Weighted clusters for the spin-1/2 Heisenberg model in a field on the square-hexagon-dodecagon lattice, J = (0.3, 1, 0.5), h = 0.6

Spins 1/2 sit on the infinite square-hexagon-dodecagon lattice (4.6.12). Its 2D cell has twelve sites (A1 to A12), and A10(−1,1) is A10 shifted by (−1,1) cells. Each cell's 18 bonds form three symmetry classes:
class 1, J₁ = 0.3: A1–A4, A2–A3, A5–A6, A7–A9, A8–A11, A10–A12 (making dimers)
class 2, J₂ = 1: A1–A2, A3–A4, A5–A11, A6–A8, A7–A10, A9–A12 (making dimers)
class 3, J₃ = 0.5: A1–A5, A2–A10(−1,1), A3–A8(0,1), A4–A9, A6–A7, A11–A12(−1,0) (making dimers)
H = Σ J Sᵢ·Sⱼ − h Σ Sᶻᵢ counts each bond once, with h = 0.6 and ħ = 1. Bound the ground-state energy per site, e.

Bounds are rounded outwards (lower ones down, upper ones up). Unless stated otherwise, gaps and percentages come from the printed numbers.

Let c₁, c₂, c₃ be the means of ⟨S·S⟩ over each class and m that of ⟨Sᶻ⟩ over the sites. Then e = 0.15 c₁ + 0.5 c₂ + 0.25 c₃ − 0.6 m. Let each bond take the field (1/3)|J| from each end. One bond splits by its total Sᶻ, with levels −0.225, 0.075, −0.025, 0.175 in class 1; −0.75, 0.25, −1/12, 7/12 in class 2; −0.375, 0.125, −1/24, 7/24 in class 3. Term by term, e ≥ −(1/2) × 0.225 − (1/2) × 0.75 − (1/2) × 0.375 = −0.6750.

Any state bounds e from above. These repeat a unit along the given cell vectors, perhaps with commuting or disjoint gates on top, so that interval arithmetic can evaluate them on the infinite lattice.
optimized unit | repeated by | e ≤
twelve unentangled spins | (1,0) (0,1) | −0.275 + 10⁻⁶
twelve spins with 18 commuting gates exp(−iθSᶻSᶻ), one a bond, in local axes | (1,0) (0,1) | −0.3839
one 12-site cluster | (1,0) (0,1) | −0.3921
one 12-site cluster joined by three 4-site gates | (1,0) (0,1) | −0.3990

For Anderson's cluster bound, spread one cell's total couplings, 1.8 for c₁, 6 for c₂, 3 for c₃ and −7.2 for m, over the matching terms in a cluster, to make an operator W. Averaged over its symmetry copies, ⟨W⟩ = 12e in the ground state, so e ≥ λ/12 for its lowest eigenvalue λ. The weights can be tuned, and other terms added with weights that cancel over equivalent places, since neither changes that average. These are six of 50 clusters tried with tuned weights, each the best trade-off of bound and simplicity in its size range, except V, picked as a weaker contrast:
I, A1 with its three neighbours and two further sites: A1, A4, A5, A2, A3, A11
II, a class-2 bond with its four neighbours and two further sites: A1, A2, A3, A4, A5, A10(−1,1), A11, A7(−1,1)
III, a class-2 bond with its four neighbours and four further sites: A1, A2, A3, A4, A5, A10(−1,1), A9, A8(0,1), A11, A7(−1,1)
IV, a square with its four neighbours and four further sites: A1, A2, A3, A4, A5, A9, A8(0,1), A10(−1,1), A11, A12, A6(0,1), A7(−1,1)
V, a hexagon with its six neighbours: A1, A4, A9, A7, A6, A5, A2, A3, A8, A10, A11, A12
VI, a class-2 bond with its four neighbours and eight further sites: A1, A2, A3, A4, A5, A10(−1,1), A9, A8(0,1), A6, A12(−1,1), A11, A7(−1,1), A12, A6(0,1)

The table has certified lower bounds on e, with the number of free weights in brackets. The gap is from a row's best bound to the best trial state's energy, relative to that energy's magnitude, 0.3990.
cluster | sites | bonds by class | equal weights | tuned weights | added pair terms | added three-site terms | gap | seconds
I | 6 | 2+3+1 | −0.4523 | −0.4254 (8) | −0.4214 (18) | −0.4179 (38) | 4.7% | 0.3
II | 8 | 2+4+2 | −0.4357 | −0.4147 (5) | −0.4127 (11) | −0.4102 (23) | 2.8% | 0.9
III | 10 | 2+4+4 | −0.4710 | −0.4132 (7) | −0.4098 (23) | −0.4074 (87) | 2.1% | 4
IV | 12 | 2+6+4 | −0.4279 | −0.4096 (3) | −0.4078 (7) | −0.4063 (15) | 1.8% | 3
V | 12 | 6+6+3 | −0.4199 | −0.4142 (2) | −0.4137 (4) | −0.4135 (8) | 3.6% | 2
VI | 14 | 4+6+4 | −0.4539 | −0.4091 (11) | −0.4067 (61) | not run | 1.9% | 35
On IV, tuned weights close 63% of the gap from −0.4279, added pair terms 6.2% and added three-site terms 5.2%. The 10 sites of III beat the 12 of V by 0.0061.

Number the sites of IV from 1 to 12. Each row's terms share its weight evenly.
for | terms | equal weight | mean in a ground state of that W | tuned weight
c₁ | 1–4, 2–3 | 1.8 | −0.327 | 1.8
c₂ | 1–2, 3–4 | 2 | −0.356 | 4.48
c₂ | 5–9, 6–10, 7–11, 8–12 | 4 | −0.581 | 1.52
c₃ | 1–5, 2–8, 3–7, 4–6 | 3 | −0.304 | 3
m | 1, 2, 3, 4 | −2.4 | 0.111 | −5.43
m | 5, 6, 7, 8 | −2.4 | −0.021 | −1.02
m | 9, 10, 11, 12 | −2.4 | 0.161 | −0.75
Equal weights let c₂ be −0.581 on 5–9 but −0.356 on the equivalent 1–2. Tuning gives these two terms the weights 0.38 and 2.2, and both means become −0.584 in a mixture of the tuned W's lowest states. For total Sᶻ = −2, −1, 0, 1, 2, W's lowest levels are −3.8765, −4.4241, −4.9155, −4.9147, −4.8251, and no other sector goes below the least of them. With these rounded weights, interval Cholesky factorization proves W ≥ −4.9155, so e ≥ −0.4097. The table's −0.4096 comes from a separate certificate, with the weights tuned to seven decimals.

That optimum still tells apart operators that the lattice makes equivalent. Added terms equalize the sets (a), (b) and (c) in turn, each the best of up to four tried, using three of the four further free weights.
set | added terms | mean just before its turn | weight
(a) | SˣSˣ + SʸSʸ on 1–8, 2–5, 3–6, 4–7 | 0.126 | 2.33
(a) | SˣSˣ + SʸSʸ on 1–9, 2–12, 3–11, 4–10 | 0.112 | −2.33
(b) | SˣSˣ + SʸSʸ on 1–2, 3–4 | −0.405 | 2.49
(b) | SˣSˣ + SʸSʸ on 5–9, 6–10, 7–11, 8–12 | −0.412 | −2.49
(c) | Sᶻ₁Sᶻ₈, Sᶻ₂Sᶻ₅, Sᶻ₃Sᶻ₆, Sᶻ₄Sᶻ₇ | 0.036 | 0.79
(c) | Sᶻ₁Sᶻ₉, Sᶻ₂Sᶻ₁₂, Sᶻ₃Sᶻ₁₁, Sᶻ₄Sᶻ₁₀ | 0.031 | −0.79
The seven earlier weights are now 1.8, 3.41, 2.59, 3, −5.27, −1.08, −0.85. With this rounding, W ≥ −4.8930, so e ≥ −0.4078, a gain of 0.0019. With unrounded weights, the three steps bring 32%, 59% and 9% of the gain.

The best lower bound is the table's entry for IV with added three-site terms, whose certificate isn't printed. So −0.4063 ≤ e ≤ −0.3990, which is 0.1240 to 0.1313 below the unentangled state's −0.275. Diagonalizing 12 sites with periods (1,0) (0,1) gives an uncertified −0.4036.
uncertified mean | optimum of cluster IV | best trial state | difference × coefficient in e
c₁ | −0.1852 | −0.1483 | 0.0055
c₂ | −0.5591 | −0.6233 | −0.0321
c₃ | −0.2498 | −0.1724 | 0.0194
m | 0.0608 | 0.0368 | 0.0144
The last column adds up to 0.0072, which differs from cluster IV's gap of 0.0073 owing to rounding.

Retuning cluster IV, without added terms, at other values of h gives these bounds, beside its uncertified means:
h | e ≥ | c₁ | c₂ | c₃ | m
0 | −0.4026 | −0.16 | −0.67 | −0.17 | 0.00
0.2 | −0.4028 | −0.16 | −0.67 | −0.17 | 0.004
0.4 | −0.4044 | −0.17 | −0.66 | −0.18 | 0.01
0.8 | −0.4250 | −0.20 | −0.51 | −0.27 | 0.09
1 | −0.4506 | −0.18 | −0.38 | −0.27 | 0.16
1.4 | −0.5346 | −0.14 | −0.20 | −0.15 | 0.27
Used as a trial state at another h, the original ground state has energy e + (−m)(h − 0.6), which can't be below that row's bound. Since e ≤ −0.3990, h = 1 gives m ≤ (−0.4506 + 0.3990)/(−0.4) ≤ 0.129 and h = 0 gives m ≥ (−0.4026 + 0.3990)/0.6 ≥ −0.006.